A pseudospin-5/2 Bose gas with collision energies 4, 0, 7: bounds for all particle numbers

N bosons share the 6 states of a pseudospin f = 5/2, such as the lowest Landau level of a sphere with 5 vortices. With n_F the number of pairs of total spin F = 1, 3, 5,
H = 4 n₁ + 7 n₅.
Bound the ground-state energy E_N for every N, and the energy per pair e = lim 2E_N/N².

After allowing for any numerical error, bounds are rounded outwards (lower ones down, upper ones up). Gaps and percentages come from the printed numbers.

The energy per pair is linear in the fractions x_F of pairs with each F, and any condensate bounds it from above. In one Zeeman state the x_F are squared Clebsch–Gordan coefficients, and the energies are about 7 for |5/2⟩, 3.889 for |3/2⟩ and 4.362 for |1/2⟩. The lowest has x = (0, 4/9, 5/9). Among all superpositions of two Zeeman states, the following have the two lowest interior minima. The state √p |3/2⟩ + √(1 − p) |−3/2⟩ has (35/9) p² + (35/9) (1 − p)² + (1523/315) p(1 − p), which is 3973/1260 ≤ 3.154 at p = 1/2. The state √p |5/2⟩ + √(1 − p) |−3/2⟩ has 7 p² + (35/9) (1 − p)² + (62/21) p(1 − p), which is 2761/875 ≤ 3.156 at p = 0.304. A search over all 6 amplitudes finds nothing below the best of these, so e ≤ 3.154, with x ≈ (0.129, 0.494, 0.377).

For k = 1, …, 5, the rank-k multipole's square, N + 2 Σ R_k(F) n_F with the 6j symbol R_k(F) = 6{5/2 5/2 F; 5/2 5/2 k}, isn't negative. So G_k = Σ R_k(F) x_F ≥ −1/(N − 1), which tends to 0. Minimizing over the x_F under such conditions bounds e from below. Start from e ≥ 0 at x₃ = 1, and each time impose the violated one that gains most.
1. G₁ = (−31 x₁ − 11 x₃ + 25 x₅)/35 is −11/35 there. Imposing G₁ ≥ 0 gives e ≥ 2.138, at x₃ = 25/36 and x₅ = 11/36. In its place, G₂ (which was −0.41) would give 1.546.
2. G₂ = (46 x₁ − 29 x₃ + 25 x₅)/70 is −5/28 there. Imposing G₂ ≥ 0 gives e ≥ 3.078, at x₁ = 5/42, x₃ = 55/108 and x₅ = 281/756.
All 5 now hold. As Σ x_F = 1,
4 x₁ + 7 x₅ = 2327/756 + (103/36) G₁ + (142/27) G₂,
so for every N, (2327/756) N(N − 1) − (877/108) N ≤ 2E_N ≤ (3973/1260) N(N − 1).

Unrounded, the best condensate has G₁ = 0, G₂ ≈ 0.014, G₃ ≈ 0.19, G₄ ≈ 0.21, G₅ ≈ 0.15. With its energy rounded up to 3.154, the excess of 0.076 over 3.078 comes from the certificate's terms (multiplier times value in the unrounded state), led by (142/27)·0.0143 for G₂ (99%). The other 1% is rounding.

Any q of the bosons have at least the q-particle ground energy, so that energy per pair also bounds e. It can be taken for the plain H, or after subtracting the best multiples of the G_k.
q | levels | e ≥, plain | e ≥, with G_k | gap | time
2 | 3 | 0.000 | 3.078 | 7.0% | <1 ms
3 | 6 | 0.799 | 3.078 | 7.0% | 90 ms
4 | 12 | 1.684 | 3.078 | 7.0% | 40 ms
6 | 32 | 2.173 | 3.078 | 7.0% | 50 ms
8 | 73 | 2.354 | 3.078 | 7.0% | 70 ms
12 | 252 | 2.684 | 3.078 | 7.0% | 0.1 s
Gaps are shares of 89/21 − 3.154, the gain over the mean pair energy. So 3.078 ≤ e ≤ 3.154. With the energy capped at that upper bound, the linear program proves that the optimal condensate has 0.105 ≤ x₁ ≤ 0.129 and a spin per boson, √(8.75 G₁), of at most 0.49.

At finite N, the bounds on E_N are:
N | ≥ (same certificate) | ≥ (linear program at this N) | ≤ (diagonalization) | ≤ (condensate)
9 | 74.2 | 74.2 | 90.4 | 113.6
12 | 154.4 | 154.4 | 177.2 | 208.2
16 | 304.4 | 304.4 | 335.1 | 378.4
24 | 752.0 | 752.0 | 807.0 | 870.3
40 | 2238.4 | 2238.4 | 2355.7 | 2459.5